A particle on a graph of seven sites and nine bonds with four leads

A particle hops with amplitude −1 along the bonds 1–2, 1–3, 2–4, 2–5, 3–4, 3–5, 4–5, 5–6, 6–7, and along semi-infinite chains: one at site 3, one at site 5, one at site 6 and one at site 7. The graph's sites have energies ε, and the chains' sites 0. Is the bottom of the spectrum, E₀, a bound state below the band edge −2?
  (a) ε = (1, 1, 0, 0, 1, 0, 0)
  (b) ε = (1, 0, 0, 0, 0, 0, 0)
  (c) ε = (0, 1, 0, 0, 0, 0, 1)
  (d) ε = (2, 1, 0, 0, 0, 0, 0)

Bounds are rounded outwards (lower ones down, upper ones up). Percentages come from the rounded numbers as printed.

(a) No hopping is positive, so for any positive ψ, H minus the ratios Hψ/ψ is a sum of squares. The least ratio is therefore a lower bound, even if ψ is not normalizable. Let ψ change by a factor x with each step out along a chain, where the ratio is then −x − 1/x. With x = 4/9 and ψ = (12, 16, 26, 24, 24, 13, 6), Hψ on the graph is
  12 − 16 − 26 = −30, 16 − 12 − 24 − 24 = −44, −12 − 24 − 24 − 104/9 = −644/9, −16 − 26 − 24 = −66, 24 − 16 − 26 − 24 − 13 − 32/3 = −197/3, −24 − 6 − 52/9 = −322/9, −13 − 8/3 = −47/3
The least ratio is −322/117 there and −97/36 outside, so E₀ ≥ −322/117 ≥ −2.7522.

For an upper bound, take x = 3/7 and ψ = (3, 4, 6, 6, 6, 3, 1). A chain at site i has the amplitudes ψᵢx, ψᵢx², …, which add ψᵢ²x²/(1 − x²) to the squared norm and −2ψᵢ²x/(1 − x²) to the energy. Over the chains Σψᵢ² = 82, so ⟨H⟩ = [−2(12 + 18 + 24 + 24 + 36 + 36 + 36 + 18 + 3) + 9 + 16 + 36 − 82·(21/20)]/[143 + 82·(9/40)] = −8782/3229 ≤ −2.7197. As that is below −2, the particle binds.

Hence −2.7522 ≤ E₀ ≤ −2.7197, a gap of 4.5% of the trial state's binding energy (2.7197 − 2 = 0.7197). Numerically (uncertified) E₀ ≈ −2.7269, so the lower bound has 78% of the slack.

(b) With x = 3/8 and ψ = (11, 21, 24, 24, 30, 13, 5), Hψ is
  11 − 21 − 24 = −34, −11 − 24 − 30 = −65, −11 − 24 − 30 − 9 = −74, −21 − 24 − 30 = −75, −21 − 24 − 24 − 13 − 45/4 = −373/4, −30 − 5 − 39/8 = −319/8, −13 − 15/8 = −119/8
The least ratio is −25/8 there and −73/24 outside, so E₀ ≥ −25/8 = −3.125.

For an upper bound, take x = 1/3 and ψ = (3, 5, 6, 6, 7, 3, 1). Over the chains Σψᵢ² = 95, so ⟨H⟩ = [−2(15 + 18 + 30 + 35 + 36 + 42 + 42 + 21 + 3) + 9 − 95·(3/4)]/[165 + 95·(1/8)] = −874/283 ≤ −3.0883. As that is below −2, the particle binds.

Hence −3.125 ≤ E₀ ≤ −3.0883, a gap of 3.4% of the trial state's binding energy (3.0883 − 2 = 1.0883). Numerically E₀ ≈ −3.0953, so the lower bound has 81% of the slack.

(c) With x = 3/8 and ψ = (10, 12, 18, 17, 21, 9, 3), Hψ is
  −12 − 18 = −30, 12 − 10 − 17 − 21 = −36, −10 − 17 − 21 − 27/4 = −219/4, −12 − 18 − 21 = −51, −12 − 18 − 17 − 9 − 63/8 = −511/8, −21 − 3 − 27/8 = −219/8, 3 − 9 − 9/8 = −57/8
The least ratio is −73/24 there and −73/24 outside, so E₀ ≥ −73/24 ≥ −3.0417.

For an upper bound, take x = 2/5 and ψ = (4, 5, 8, 7, 9, 4, 1). Over the chains Σψᵢ² = 162, so ⟨H⟩ = [−2(20 + 32 + 35 + 45 + 56 + 72 + 63 + 36 + 4) + 25 + 1 − 162·(20/21)]/[252 + 162·(4/21)] = −299/99 ≤ −3.0202. As that is below −2, the particle binds.

Hence −3.0417 ≤ E₀ ≤ −3.0202, a gap of 2.1% of the trial state's binding energy (3.0202 − 2 = 1.0202). Numerically E₀ ≈ −3.0240, so the lower bound has 82% of the slack.

(d) With x = 2/5 and ψ = (4, 8, 12, 12, 15, 7, 3), Hψ is
  8 − 8 − 12 = −12, 8 − 4 − 12 − 15 = −23, −4 − 12 − 15 − 24/5 = −179/5, −8 − 12 − 15 = −35, −8 − 12 − 12 − 7 − 6 = −45, −15 − 3 − 14/5 = −104/5, −7 − 6/5 = −41/5
The least ratio is −3 there and −29/10 outside, so E₀ ≥ −3.

For an upper bound, take x = 2/5 and ψ = (1, 2, 3, 3, 4, 2, 1). Over the chains Σψᵢ² = 30, so ⟨H⟩ = [−2(2 + 3 + 6 + 8 + 9 + 12 + 12 + 8 + 2) + 2 + 4 − 30·(20/21)]/[44 + 30·(4/21)] = −171/58 ≤ −2.9482. As that is below −2, the particle binds.

Hence −3 ≤ E₀ ≤ −2.9482, a gap of 5.5% of the trial state's binding energy (2.9482 − 2 = 0.9482). Numerically E₀ ≈ −2.9539, so the lower bound has 89% of the slack.